Two-dimensional H in a cavity of radius 0.5 and in an electric field of 100: a lower bound from the local energy, built term by term

An electron moves in the xz plane at distance r from a nucleus of charge 1 fixed at the origin. An electric field of 100 is parallel to z. A hard wall confines it to r ≤ 0.5. E is the ground-state energy. In atomic units
  H = −∇²/2 + V, with V = 100z − 1/r.
A large variational calculation gives E ≈ −5.8541 (computed). The task is to prove a lower bound without a basis set.

The configurations are |z| ≤ r with r ≤ 0.5. The lowest state is unique and has no nodes, so it is a function of r and z. With Δ = ∇²,
  |∇r|² = 1, |∇z|² = 1, ∇r·∇z = z/r, Δr = 1/r, Δz = 0.

The local energy of φ = exp(−S) is
  W = Hφ/φ = V + ΔS/2 − |∇S|²/2.
For any state ψ of this form, integration by parts gives ⟨ψ|H − W|ψ⟩ = ∫|∇ψ − ψ∇φ/φ|²/2 ≥ 0, so E ≥ inf W (Barta's inequality). Here S must be finite inside the region. It may have cusps, but no kink across a line, which would add a delta function to W. W is concave in the coefficients of S, so optimizing them is a convex problem with one constraint for each configuration, and only a few constraints are active. Adding a multiple of f to S changes W at the rate Δf/2 − ∇S·∇f. It can raise the best bound by at most its coefficient times the sum of these rates, weighted by the active constraints' Lagrange multipliers. Limits are for ε → 0⁺. Where W diverges, the constraint is that its leading coefficient is not negative, and the rates are those of that coefficient. The rates use the printed coefficients. Multipliers and optimized values are only computed. The multipliers add up to 1, apart from those where W diverges, and negligible ones are left out. “Proved” means that W ≥ the bound, with its denominators cleared, was verified rigorously for all configurations by Bernstein subdivision. Proved bounds are rounded down, and the gaps and their percentages come from the bounds and E as printed.

Start with S = αr + βz + γ ln(0.5 − r), for which
  W = (α − 2)/(2r) − β²/2 + 100z − γ/(2r(0.5 − r)) − γ/(2(0.5 − r)²) − (α − γ/(0.5 − r))²/2 − βz(α − γ/(0.5 − r))/r.
With γ = −0.9, β = 4 and α = 0.4, E ≥ −14.5 is proved, which leaves a gap of 8.6 to the computed E.
At the optimum, the active constraints are:
  (1) r = 0.29, z = −0.29 (along −z): multiplier 0.98
  (2) r = 0.472, z = 0.472 (along +z): multiplier 0.02
Constraint (1) lies on z = −r, where
  W = (α − 2)/(2r) − 100r − γ/(r(1 − 2r)) − 2γ/(1 − 2r)² − (α − β − 2γ/(1 − 2r))²/2.

Each new term comes from a scan of simple ones, with constants sized from the variational wave function. Every candidate in turn is added, with all the coefficients roughly optimized, and one is picked by how much of the gap it closes, with a penalty for a long Δf. The other candidates shown are sampled afterwards, favouring those that gain, but leaving out any that beat it or nearly tie. Pairs of the candidates shown are tried too, though some may be skipped. A pair is kept only if it looks clearly better than those tried that include the term picked and have no tiny coefficient. The search also tries dropping a term that it added earlier, or changing any constant in it. These tries are reported only when they are adopted.

Round 1. About 50 candidates are tried for a term δf, including these:
  f = r³z, Δf = 15rz.
  f = ln(0.02 + z²), Δf = 2/(0.02 + z²) − 4z²/(0.02 + z²)².
  f = ln(0.05 + z²), Δf = 2/(0.05 + z²) − 4z²/(0.05 + z²)².
One more from the sample is left out, because its weighted sum of rates is unreliable.
With all the coefficients optimized again:
  f | rates at (1), (2) | weighted sum | best δ | bound
  r³z | −0.56, −14 | −0.83 | −10 | −8.4
  ln(0.02 + z²) | −9.7, −150 | −13 | −0.19 | −12.2
  ln(0.05 + z²) | −4.9, −130 | −7.4 | −0.37 | −11.9
Keep r³z, so that S = αr + βz + γ ln(0.5 − r) + δr³z.
With δ = −10, γ = −0.98, β = 4 and α = 0.46, E ≥ −8.5 is proved, which leaves a gap of 2.6.
At the optimum, the active constraints are:
  (1) r = 0.286, z = −0.286 (along −z): multiplier 0.65
  (2) r = 0.052, z = 0.052 (along +z): multiplier 0.32
  (3) r = 0.46, z = −0.46 (along −z): multiplier 0.03
Constraint (2) lies on z = r, where
  W = (α − 2)/(2r) + 100r + 15δr²/2 − γ/(r(1 − 2r)) − 2γ/(1 − 2r)² − (α + β + 4δr³ − 2γ/(1 − 2r))²/2.

Round 2. About 50 candidates are tried for a term ηf, including these:
  f = z², Δf = 2.
  f = z³, Δf = 6z.
  f = z³/(0.2 + r)³, Δf = 6z/(0.2 + r)³ − 21z³/(r(0.2 + r)⁴) + 12z³/(0.2 + r)⁵.
  f = z/(0.1 + r)², Δf = 6z/(0.1 + r)⁴ − 6z/(r(0.1 + r)³).
  f = ln(0.05 + r² − z²), Δf = 2/(0.05 + r² − z²) − 4r²/(0.05 + r² − z²)² + 4z²/(0.05 + r² − z²)².
With all the coefficients optimized again:
  f | rates at (1), (2), (3) | weighted sum | best η | bound
  z² | −0.13, 0.31, −22 | −0.65 | −0.83 | −8.00
  z³ | −0.37, 0.10, 14 | 0.21 | 1.2 | −8.16
  z³/(0.2 + r)³ | 4.5, 0.87, 19 | 3.8 | 0.17 | −7.99
  z/(0.1 + r)² | 7.1, −650, −48 | −200 | −0.015 | −7.52
  ln(0.05 + r² − z²) | 20, 20, 20 | 20 | 0.030 | −8.07
Keep z/(0.1 + r)², so that S = αr + βz + γ ln(0.5 − r) + δr³z + ηz/(0.1 + r)².
With η = −0.015, δ = −12, γ = −0.94, β = 4.42 and α = 0.67, E ≥ −7.57 is proved, which leaves a gap of 1.7.
At the optimum, the active constraints are:
  (1) r = 0.24, z = −0.24 (along −z): multiplier 0.784
  (2) r = 0.114, z = 0.114 (along +z): multiplier 0.17
  (3) r = 0.458, z = −0.458 (along −z): multiplier 0.04
  (4) r = 0.02, z = −0.02 (along −z): multiplier 0.006

Round 3. About 50 candidates are tried for a term ζf, including these:
  f = r², Δf = 4.
  f = z³/(0.2 + r)³.
  f = z³/(0.1 + r)³, Δf = 6z/(0.1 + r)³ − 21z³/(r(0.1 + r)⁴) + 12z³/(0.1 + r)⁵.
  f = r³, Δf = 9r.
With all the coefficients optimized again:
  f | rates at (1), (2), (3), (4) | weighted sum | best ζ | bound
  r² | 1.8, 0.30, −19, 2.0 | 0.71 | 1.1 | −6.97
  z³/(0.2 + r)³ | 3.1, −6.1, 18, −4.0 | 2.1 | 0.025 | −7.48
  z³/(0.1 + r)³ | 9.3, −24, 19, −17 | 3.9 | 0.011 | −7.49
  r³ | 1.0, 0.22, −13, 0.091 | 0.30 | 2.0 | −7.07
Keep r², so that S = αr + βz + γ ln(0.5 − r) + δr³z + ηz/(0.1 + r)² + ζr².
With ζ = 1.1, η = −0.008, δ = −9, γ = −0.988, β = 4.43 and α = 0.136, E ≥ −7.02 is proved, which leaves a gap of 1.2.
At the optimum, the active constraints are:
  (1) r = 0.276, z = −0.255 (at 158° to +z): multiplier 0.69
  (2) r = 0.088, z = 0.088 (along +z): multiplier 0.22
  (3) r = 0.447, z = −0.372 (at 146° to +z): multiplier 0.06
  (4) r = 0.011, z = −0.011 (along −z): multiplier 0.03

Round 4. Try other constants in the term z/(0.1 + r)², written as z/(k + r)²:
  k = 0.02: −8.10
  k = 0.05: −7.56
  k = 0.3: −6.74
  k = 0.5: −6.88
Keep k = 0.3, so that S = αr + βz + γ ln(0.5 − r) + δr³z + ηz/(0.3 + r)² + ζr².
With ζ = 1.4, η = −0.07, δ = −11, γ = −0.93, β = 4.77 and α = 0.16, E ≥ −6.79 is proved, which leaves a gap of 0.94.
At the optimum, the active constraints are:
  (1) r = 0.217, z = −0.217 (along −z): multiplier 0.7
  (2) r = 0.423, z = −0.266 (at 129° to +z): multiplier 0.18
  (3) r = 0.087, z = 0.087 (along +z): multiplier 0.12
  (4) r = ε, z = ε (at the origin, along +z): εW → α/2 − γ − 1, multiplier 0.87

Round 5. About 45 candidates are tried for a term κf, including these:
  f = rz, Δf = 3z/r.
  f = z/(0.2 + r)², Δf = 6z/(0.2 + r)⁴ − 6z/(r(0.2 + r)³).
  f = 1/(0.2 + r + z), Δf = −1/(r(0.2 + r + z)²) + 4/(0.2 + r + z)³ + 4z/(r(0.2 + r + z)³).
  f = ln(0.02 + r² − z²), Δf = 2/(0.02 + r² − z²) − 4r²/(0.02 + r² − z²)² + 4z²/(0.02 + r² − z²)².
  f = ln(0.1 + r − z), Δf = 1/(r(0.1 + r − z)) − 2/(0.1 + r − z)² + 2z/(r(0.1 + r − z)²).
One more from the sample is left out, because its weighted sum of rates is unreliable.
With all the coefficients optimized again:
  f | rates at (1), (2), (3), (4) | weighted sum | best κ | bound
  rz | −1.6, 4.7, 0.26, 0 | −0.24 | −1.7 | −6.47
  z/(0.2 + r)² | 19.9, −10.7, −123, 0 | −2.8 | −0.046 | −6.67
  1/(0.2 + r + z) | −58, 61, 140, −13 | −24 | −0.0012 | −6.72
  ln(0.02 + r² − z²) | 50, −65, 50, 0 | 29 | 0.00072 | −6.73
  ln(0.1 + r − z) | −1.9, −24, 57, 5 | 5.5 | 0.034 | −6.64
Keep rz, so that S = αr + βz + γ ln(0.5 − r) + δr³z + ηz/(0.3 + r)² + ζr² + κrz.
With κ = −1.7, ζ = 1.04, η = −0.14, δ = −7.7, γ = −0.987, β = 5.29 and α = 0.05, E ≥ −6.5 is proved, which leaves a gap of 0.65.
At the optimum, the active constraints are:
  (1) r = 0.27, z = −0.2 (at 138° to +z): multiplier 0.85
  (2) r = 0.11, z = 0.11 (along +z): multiplier 0.06
  (3) r = 0.454, z = −0.404 (at 153° to +z): multiplier 0.05
  (4) r = 0.016, z = −0.016 (along −z): multiplier 0.04

Round 6. About 45 candidates are tried for a term νf, including these:
  f = ln(0.1 + r − z).
  f = z².
  f = z/(0.1 + r)².
  f = 1/(0.02 + r + z), Δf = −1/(r(0.02 + r + z)²) + 4/(0.02 + r + z)³ + 4z/(r(0.02 + r + z)³).
One more from the sample is left out, because its weighted sum of rates is unreliable.
With all the coefficients optimized again:
  f | rates at (1), (2), (3), (4) | weighted sum | best ν | bound
  ln(0.1 + r − z) | −5.3, 45, −43, 150 | 2.0 | 0.040 | −6.41
  z² | 1.14, −0.606, −14.0, 1.06 | 0.28 | 0.11 | −6.45
  z/(0.1 + r)² | −7.4, −150, −40, 1600 | 47 | 0.0064 | −6.30
  1/(0.02 + r + z) | 790, 460, 1100, −78000 | −2400 | −0.000028 | −6.43
Keep z/(0.1 + r)², so that S = αr + βz + γ ln(0.5 − r) + δr³z + ηz/(0.3 + r)² + ζr² + κrz + νz/(0.1 + r)².
With ν = 0.006, κ = −3, ζ = 0.9, η = −0.232, δ = −6, γ = −0.999, β = 5.83 and α = 0.006, E ≥ −6.31 is proved, which leaves a gap of 0.46.
At the optimum, the active constraints are:
  (1) r = 0.287, z = −0.205 (at 136° to +z): multiplier 0.795
  (2) r = 0.08, z = −0.08 (along −z): multiplier 0.11
  (3) r = 0.12, z = 0.12 (along +z): multiplier 0.06
  (4) r = 0.462, z = −0.462 (along −z): multiplier 0.03
  (5) r = 0.003, z = 0.003 (along +z): multiplier 0.005

Round 7. About 40 candidates are tried for a term τf, including these:
  f = r²z², Δf = 2r² + 12z².
  f = r² − z², Δf = 2.
  f = z³/(1 + r)², Δf = 6z/(1 + r)² − 14z³/(r(1 + r)³) + 6z³/(1 + r)⁴.
  f = z².
  f = 1/(0.05 + r + z), Δf = −1/(r(0.05 + r + z)²) + 4/(0.05 + r + z)³ + 4z/(r(0.05 + r + z)³).
  f = z³/r², Δf = 6z/r² − 8z³/r⁴.
  f = ln(0.1 + r − z).
With all the coefficients optimized again:
  f | rates at (1), (2), (3), (4), (5) | weighted sum | best τ | bound
  r²z² | 0.27, 0.049, 0.050, −8.9, 0.000062 | −0.044 | no gain (meaning under about 1% of what is left to gain)
  r² − z² | −0.60, 1, 1, 1, 1 | −0.27 | −0.12 | −6.27
  z³/(1 + r)² | −0.31, −0.20, −0.016, 6.0, 0.0087 | −0.089 | −0.89 | −6.22
  z² | 1.05, 1.30, −0.763, −23.4, 0.965 | 0.23 | 0.12 | −6.27
  1/(0.05 + r + z) | 310, −2500, 290, −430, −27000 | −160 | −0.00014 | −6.29
  z³/r² | −4.5, 11, −16, 29, −340 | −4.2 | −0.016 | −6.28
  ln(0.1 + r − z) | −6.3, 9.1, 42, −52, 1700 | 5.5 | 0.039 | −6.20
Keep ln(0.1 + r − z), so that S = αr + βz + γ ln(0.5 − r) + δr³z + ηz/(0.3 + r)² + ζr² + κrz + νz/(0.1 + r)² + τ ln(0.1 + r − z).
With τ = 0.04, ν = 0.007, κ = −3.1, ζ = 1.2, η = −0.2, δ = −5.7, γ = −0.998, β = 5.861 and α = −0.297, E ≥ −6.22 is proved, which leaves a gap of 0.37.

In all, S = −0.297r + 5.861z − 0.998 ln(0.5 − r) − 5.7r³z − 0.2z/(0.3 + r)² + 1.2r² − 3.1rz + 0.007z/(0.1 + r)² + 0.04 ln(0.1 + r − z)
gives E ≥ −6.22. The gap is 4.2% of the first one. Optimized, all the terms give −6.20, and leaving out one that was added earlier would give:
  without r³z: −6.92
  without z/(0.3 + r)²: −6.61
  without r²: −6.53
  without rz: −6.62
  without z/(0.1 + r)²: −6.41